OHe⁹⁺ at a bond length of 0.15: finding a lower bound with a short, complete proof

An electron moves around two fixed nuclei on the z axis: A, of charge 8, at z = −0.075, and B, of charge 2, at z = 0.075. Its distances are a from A and b from B. E is the ground-state energy. In atomic units, without the constant Coulomb energy between A and B,
  H = −∇²/2 + V, with V = −8/a − 2/b.
A large variational calculation gives a computed E, which guides the searches but is not used in the proofs. The task is to prove a lower bound without a basis set, and to find an upper bound.

Use the prolate spheroidal coordinates λ = 20(a + b)/3 and μ = 20(a − b)/3, and let p = λ² − μ², so that λ ≥ 1, −1 ≤ μ ≤ 1 and V = 80μ/p − 400λ/(3p). The lowest state is unique and has no nodes, so it is a function of λ and μ. With Δ = ∇²,
  |∇λ|² = 1600(λ² − 1)/(9p), |∇μ|² = 1600(1 − μ²)/(9p), ∇λ·∇μ = 0, Δλ = 3200λ/(9p), Δμ = −3200μ/(9p).

The local energy of φ = exp(−S) is
  W = Hφ/φ = V + ΔS/2 − |∇S|²/2.
For any state ψ of this form, integration by parts gives ⟨ψ|H − W|ψ⟩ = ∫|∇ψ − ψ∇φ/φ|²/2 ≥ 0, so E ≥ inf W (Barta's inequality). Here S must be finite inside the region. It may have cusps, but no kink across a surface, which would add a delta function to W. To be checked by hand, the proof must be short, so allow at most 25 terms in the numerator of W minus a constant, as one fraction in λ and μ. Limits are for ε → 0⁺. Proved bounds are rounded outwards, the window comes from the printed bounds, and its percentage is rounded up.

A beam search adds simple terms to S one at a time, within that limit, with constants sized from the variational calculation. At each step it keeps up to three forms of S, judged by their gap to the computed E and the length of the numerator, and in all it tries about 50. The steps below retrace the winning form, and show in hindsight that all but the last fall short of the final bound. Each new term is compared with others that are picked afterwards, from those that do clearly worse, or from the best few of those that are too long for the search.

Start with S = αλ + βμ, for which
  W = −800α²(λ² − 1)/(9p) − 800β²(1 − μ²)/(9p) + 400(4α − 3)λ/(9p) + 80(9 − 20β)μ/(9p).
A search over simple configurations finds a few that bound inf W from above.
  At λ = 1, μ = ε − 1 (at A), εW tends to C₁ = 800α/9 + 800β/9 − 320/3, which must not be negative.
  At λ = 1 + ε, μ = 1 (at B), εW tends to C₂ = 800α/9 − 800β/9 − 80/3, which must not be negative.
  At λ = 3, μ = 1 (on the axis, 0.15 from B), W is W₁ = −800α²/9 + 200α/3 − 200β/9 − 40.
So inf W ≤ W₁ + 7C₁/12 + C₂/3 = −800α²/9 + 4000α/27 − 1000/9 = −4000/81 − 200(6α − 5)²/81. Whatever the coefficients, that is at most −49.3.

Some candidates for a term γf, with all the coefficients optimized (computed):
  f | terms in the numerator | best γ | inf W
  μ²/(0.5 + μ²) | 21 | −0.068 | −47.9
  ln(3 + λ² − μ²) | 22 | 0.19 | −47.8
  ln(3 + μ) | 11 | 0.78 | −45.2
Another candidate within the limit, μ², does better at this step. But the winning form has f = ln(3 + μ), for which Δf = (1600(μ² − 1)/(3 + μ)² − 3200μ/(3 + μ))/(9p), so that S = αλ + βμ + γ ln(3 + μ) and
  W = −800α²(λ² − 1)/(9p) + 400(4α − 3)λ/(9p) + 80(9 − 20β)μ/(9p) − 1600γμ/(9p(3 + μ)) − 800γ(1 − μ²)/(9p(3 + μ)²) − 800(1 − μ²)(β + γ/(3 + μ))²/(9p).
A search over simple configurations finds a few that bound inf W from above.
  At λ = 2, μ = −2/3 (0.10 from A), W is W₁ = −75α² − 125β²/9 − 250βγ/21 − 125γ²/49 + 100α + 100β/3 + 575γ/49 − 90.
  At λ = 2, μ = 1 (on the axis, 0.075 from B), W is W₂ = −800α²/9 + 3200α/27 − 1600β/27 − 400γ/27 − 560/9.
So inf W ≤ 112W₁/139 + 27W₂/139 = −10800α²/139 − 14000β²/1251 − 4000βγ/417 − 2000γ²/973 + 14400α/139 + 6400β/417 + 6400γ/973 − 11760/139 = −43600/973 − 1200(3α − 2)²/139 − 80(35β + 15γ − 24)²/8757. Whatever the coefficients, that is at most −44.8.

Some candidates for a term δf, with all the coefficients optimized (computed):
  f | terms in the numerator | best δ | inf W
  μ² | 13 | −0.069 | −44.09
  ln(2 − μ²) | 23 | 0.046 | −44.84
  ln(20 + λ² − μ²) | 39 | 0.11 | −44.69
  μ²/(0.5 + μ²) | 35 | −0.018 | −44.76
The winning form has f = μ², for which Δf = 3200(1 − 3μ²)/(9p), so that S = αλ + βμ + γ ln(3 + μ) + δμ².
The optimum has α ≈ 0.678, β ≈ 0.598, γ ≈ −0.395 and δ ≈ −0.0694. To leave room to round the coefficients, aim for E ≥ −44.2.

Round the coefficients to fractions one at a time, optimizing the rest again. Repeat with larger denominators, and keep the shortest proof found. With S = 0.678λ + 0.602μ − 0.405 ln(3 + μ) − 0.07μ²,
  p(V + 44.2) = 221λ²/5 − 400λ/3 + 80μ − 221μ²/5
  pΔS/2 = 1808λ/15 − 112(1 − μ²)/9 − 4816μ/45 + 224μ²/9 + 72μ/(3 + μ) + 36(1 − μ²)/(3 + μ)²
  p|∇S|²/2 = 25538(λ² − 1)/625 + 800(1 − μ²)(301/500 − 7μ/50 − 81/(200(3 + μ)))²/9
The variables separate, as p(W + 44.2) = F + G with
  F = 25538/625 − 64λ/5 + 2087λ²/625
  G = −112(1 − μ²)/9 − 1216μ/45 − 869μ²/45 + 72μ/(3 + μ) + 36(1 − μ²)/(3 + μ)² − 800(1 − μ²)(301/500 − 7μ/50 − 81/(200(3 + μ)))²/9
Numerically, F is lowest near λ = 1.92, at 28.59, and G near μ = 1.00, at −28.33. As p > 0, it is enough to prove F ≥ 28.5 and G ≥ −28.5.
Clearing the denominators of F,
  N = 1250(F − 28.5) = 15451 − 16000λ + 4174λ²
Put λ = 1 + w, with w ≥ 0. Then
  N = 3625 − 7652w + 4174w²
Rounding each coefficient down gives N ≥ 10Q, where
  Q = 362 − 766w + 417w²
    Its terms come closest to cancelling near w = 0.93, so try simple squares, including some that are small there, and choose among them by linear programming:
    = 3(10 − 11w)² + 53(1 − w)² + 9 + w²
Clearing the denominators of G,
  M = 5625(3 + μ)²(28.5 + G) = 33912 + 133893μ + 194166μ² − 103288μ³ − 228003μ⁴ − 25480μ⁵ + 9800μ⁶
Put μ = 1 − 2v, with 0 ≤ v ≤ 1. Then
  M = 15000 + 1536502v − 6366064v² + 8592800v³ − 3334448v⁴ − 1066240v⁵ + 627200v⁶
    = 375000v(1 − v)(2 − 3v)² + 16000v(1 − v)²(2 − 3v)² + 14015(1 − 2v²)²(1 − v)² + 800v⁴(18 − 19v)² + (1 − v)²(985 + 2502v + 10000v³ + 280460v⁴) + 1178v³ + 892v⁴ + 1880v⁶
In the final forms, every term is a product of squares and of factors that are nonnegative in the allowed ranges, so W ≥ −44.2 everywhere, and E ≥ −44.2.

For an upper bound, try ψ = P exp(−S), with S = αλ and P a polynomial. With the parameters optimized (computed), a constant polynomial gives −39.476.
For one more term in it, 10 candidates are tried. The best, and a few of those that do clearly worse, would give:
  λ: −39.484
  λ²: −39.483
  λμ: −41.732
  λ²μ²: −39.491
  μ: −43.020
Keep μ.
The other nine are tried for the next term, and are listed in the same way:
  λμ²: −43.252
  λ²μ²: −43.098
  λ³: −43.021
  μ²: −43.325
  λ²: −43.021
Keep μ².

Take S = 15λ/22 and P = 6 − 3μ + μ². By the variational principle E ≤ ⟨WP² + |∇P|²/2⟩/⟨P²⟩, where ⟨X⟩ is the mean of X with weight exp(−2S). Here
  W = V + ΔS/2 − |∇S|²/2 = 40(375 − 110λ + 726μ − 375λ²)/(363p)
  P² = 36 − 36μ + 21μ² − 6μ³ + μ⁴
  |∇P|²/2 = 800(9 − 12μ − 5μ² + 12μ³ − 4μ⁴)/(9p)
The volume element is proportional to λ² − μ², with μ from −1 to 1 and λ from 1 to ∞. Every integrand is then a polynomial times exp(−kλ), and the integrals Aₙ of λⁿ exp(−kλ) obey Aₙ = A₀ + nAₙ₋₁/k.
With the exact means, ⟨P²⟩ ≈ 42.5945 and ⟨WP² + |∇P|²/2⟩ ≈ −1845.21, which proves E ≤ −43.320.

Together, −44.2 ≤ E ≤ −43.320, a window of 0.88. The continuum starts at 0, so the state is bound, and the window is at most 2.1% of its binding energy.